Inner projections for two anyons with statistics parameter 2/3 in a trap, with van der Waals repulsion

Two anyons in a plane gain the phase exp(iπα), α = 2/3, on exchange, and their wavefunction vanishes at contact. They have H = ½(p₁² + p₂² + r₁² + r₂²) + V in oscillator units, with V = 100/r⁶ at distance r. E is the second level with relative angular momentum α and an unexcited centre of mass.

Bounds are rounded outwards (lower ones down, upper ones up). Gaps come from the printed numbers.

Write the state as f(r) times the free r^(2/3) exp(−r²/4). On f, H = 8/3 + K + V, and means ⟨…⟩ have the weight r^(7/3) exp(−r²/2). Here Krᵏ = k rᵏ − k(k + 4/3) rᵏ⁻², so Kr = −(7/3)/r + r and Kr² = −20/3 + 2r². Its levels are 0, 2, 4, 6, … ⟨Krᵏ⟩ = 0 and ⟨r⟩ = μ = √2 Γ(13/6)/Γ(5/3) ≈ 1.695560 give ⟨r⁻¹⟩ = (3/7)μ, ⟨r²⟩ = 10/3, ⟨r³⟩ = (13/3)μ, ⟨r⁴⟩ = 160/9, ⟨r⁵⟩ = (247/9)μ, ⟨r⁶⟩ = 3520/27, ⟨r⁷⟩ = (6175/27)μ, ⟨r⁸⟩ = 98560/81, ⟨r⁹⟩ = (191425/81)μ and ⟨r¹⁰⟩ = 3351040/243.

Schwarz's inequality gives V ≥ |g⟩⟨g|/⟨g²/V⟩ for any g. Choosing g = (K − ε)f makes this weaker repulsion solvable: it lifts as many of K's levels above ε as the quadratic form G = ⟨fg⟩ + ⟨g²/V⟩ has negative directions. Try f = 1 − (3/10)r², with Kf = 2 − (3/5)r² and 1/V = r⁶/100:
⟨f²⟩ = ⟨1 − (3/5)r² + (9/100)r⁴⟩ = 1 − 2 + 8/5 = 3/5
⟨r⁶f²⟩ = ⟨r⁶ − (3/5)r⁸ + (9/100)r¹⁰⟩ = 3520/27 − 19712/27 + 167552/135 = 28864/45.
So G = (7216/1125)(ε − 2)² − (3/5)(ε − 2), negative from 2.000 to 2.094. Hence E − 8/3 ≥ 2.093.

At ε = 3.99, one of two levels must be lifted:
f = 1 − 0.76r + 0.14r²
g ≈ 1.77333/r − 4.92333 + 2.2724r − 0.2786r² (used unrounded)
⟨fg⟩ ≈ ⟨1.773333/r − 6.271067 + 6.2624r − 2.694891r² + 0.529872r³ − 0.039004r⁴⟩ ≈ −0.1473
⟨g²/V⟩ ≈ ⟨0.03144711r⁴ − 0.1746142r⁵ + 0.3229866r⁶ − 0.2336367r⁷ + 0.07907083r⁸ − 0.01266181r⁹ + 0.0007761796r¹⁰⟩ ≈ 0.1213.
G ≈ −0.0260 < 0, so E − 8/3 ≥ 3.99. Bazley's projection on 2, 3, 4, 8 and 16 of K's eigenfunctions gives 2.896, 3.928, 3.928, 4.100 and 4.1821.

Building f from the first n of 1, r, r², …, with Rayleigh–Ritz in r², r³, r⁴, …, encloses E − 8/3. Gaps are relative to V's shift of this level, about 2.19.
n | lower | upper | gap | time
3 | 3.99 | 4.98 | 45% | 10 ms
4 | 3.99 | 4.33 | 16% | 20 ms
6 | 4.138 | 4.225 | 4.0% | 20 ms
8 | 4.178 | 4.196 | 0.82% | 30 ms
12 | 4.1848 | 4.1876 | 0.13% | 70 ms
16 | 4.18575 | 4.18641 | 0.030% | 80 ms
24 | 4.186052 | 4.186076 | 0.0011% | 0.21 s
So 6.852718 ≤ E ≤ 6.852743.